The Ising ferromagnet in a field on a three-dimensional net with coordination 4 and 6, from its Lee–Yang zeros

The infinite net has sites A, B, C and D in each cell (r₁,r₂,r₃). The bonds are A–A(1,0,0), A–B, A–D(0,0,−1), B–B(1,0,0), B–C(0,1,0), B–D, B–D(0,1,−1), C–C(1,0,0), C–D, D–D(1,0,0) and their translates, where a bare letter means cell 0. Relative to all spins up, each bond of unlike spins has weight u = e^(−2βJ) = 2/3, and each down spin z = e^(−2βh) = 1/2. Bound p = lim (ln Z)/N per site.

Bounds are rounded outwards (lower ones down, upper ones up), and the table's gaps come from the printed numbers.

By Lee and Yang all zeros lie at z = e^(iθ), so p is the mean of g(x) = ½ ln(1/4 + (1/2)x) over x = 2 − 2cos θ in [0, 4], and g's derivatives alternate in sign. The cluster expansion p = Σ bₖzᵏ gives cₖ = ⟨cos kθ⟩ = −k bₖ, and then ⟨x⟩ = 2 − 2c₁, ⟨x²⟩ = 6 − 8c₁ + 2c₂, and so on.

A cell has two sites of coordination 4 and two sites of coordination 6, ten bonds, no triangles and six four-rings. Expanding the density of down spins on Weitz's tree of self-avoiding walks gives, per cell of four sites:
4b₁ = 2u⁴ + 2u⁶, so c₁ = −104/729
4b₂ = 2u⁶ + u⁸ − 5u¹², so c₂ ≈ −0.08803
4b₃ = 2u⁸ + 2u¹⁰ + (2/3)u¹² − 14u¹⁴ − 10u¹⁶ + (62/3)u¹⁸, so c₃ ≈ −0.05150
4b₄ = 2u¹⁰ + 9u¹² − 2u¹⁴ − (67/2)u¹⁶ − 60u¹⁸ + 96u²⁰ + 92u²² − (209/2)u²⁴, so c₄ ≈ −0.04056
4b₅ = 2u¹² + 28u¹⁴ − 4u¹⁶ − 116u¹⁸ − (938/5)u²⁰ + 242u²² + 788u²⁴ − 608u²⁶ − 734u²⁸ + (2952/5)u³⁰, so c₅ ≈ −0.03488
4b₆ = 4u¹⁴ + 65u¹⁶ + (80/3)u¹⁸ − 387u²⁰ − 734u²² + (2959/3)u²⁴ + 3208u²⁶ − 735u²⁸ − 8280u³⁰ + 3745u³² + 5680u³⁴ − (10739/3)u³⁶, so c₆ ≈ −0.03089
The next cₖ are about −0.0265, −0.0232, −0.0201.

For k = 0, 1, …, the moments mₖ = ⟨xᵏ⟩ begin 1, 1666/729, 3701606/531441, then about 23.3264, 81.7911, 294.683. The means of (4 − x)xᵏ begin 1250/729, 1156450/531441, then about 4.53446, 11.5147, 32.4811. These means, and the rules and series below, use the unrounded cₖ.

A Gauss, Radau or Lobatto rule replaces the spectrum by a few weighted nodes with the same moments up to order K, fixing none, one or both ends of x's range as nodes. The others are the roots of a polynomial that is orthogonal under the weight which vanishes at those ends. The rule integrates a Hermite interpolant of g, whose remainder has one sign, so rules with a node at 0 give lower bounds and the others upper bounds.
K = 1: Lobatto gives (625/1458) g(0) + (833/1458) g(4) ≈ −0.2971 + 0.2317, so p ≥ −0.066.
   Gauss gives g(1666/729), so p ≤ 0.166.
K = 2: Radau gives 0.2502 g(0) + 0.7498 g(3.048) ≈ −0.1734 + 0.2149, so p ≥ 0.041.
   Radau gives 0.6279 g(1.269) + 0.3721 g(4) ≈ −0.0385 + 0.1509, so p ≤ 0.113.
K = 3: Lobatto gives 0.1676 g(0) + 0.5450 g(2.084) + 0.2874 g(4) ≈ −0.1162 + 0.0698 + 0.1165, so p ≥ 0.070.
   Gauss, from the roots of x² − 4.25167x + 2.75122, gives 0.4400 g(0.7962) + 0.5600 g(3.455) ≈ −0.095 + 0.191, so p ≤ 0.096.
K = 4: Radau, from the roots of x² − 5.099x + 5.334, gives 0.12113 g(0) + 0.4188 g(1.470) + 0.4601 g(3.629) ≈ −0.0840 − 0.0032 + 0.1668, so p ≥ 0.0796.
   Radau, from the roots of x² − 3.2490x + 1.4788, gives 0.3303 g(0.5474) + 0.4424 g(2.702) + 0.2273 g(4) ≈ −0.1068 + 0.1041 + 0.0922, so p ≤ 0.0895.

Gaps are relative to the last row's midpoint, p ≈ 0.0854.
K | p ≥ | p ≤ | gap/p
5 | 0.0831 | 0.0871 | 4.7%
6 | 0.0844 | 0.0862 | 2.1%
7 | 0.08503 | 0.08576 | 0.85%
8 | 0.08527 | 0.08560 | 0.39%
9 | 0.08537 | 0.08552 | 0.18%
These rules and 9 exact moments took 5 s. Up to K = 1 the lower rules don't beat the trivial p ≥ 0. The cluster expansion begins with about 0.07133 + 0.01100 + 0.002146 + 0.0006337 ≈ 0.08511. Over a range of z, until the bounds grow wide, K = 8 gives:
z | p ≥ | p ≤
1/10 | 0.014724 | 0.014725
1/4 | 0.038732 | 0.038733
1/2 | 0.08527 | 0.08560
3/4 | 0.1394 | 0.1491

The magnetization is M = ⟨(3/4)/(1/4 + (1/2)x)⟩. That function's derivatives have the opposite signs, so the K = 9 rules swap sides and give 0.7904 ≤ M ≤ 0.7932. Using only |cₖ| ≤ 1 beyond order 9 would leave a gap of 0.00036 in p, 2.4 times the one in the row K = 9.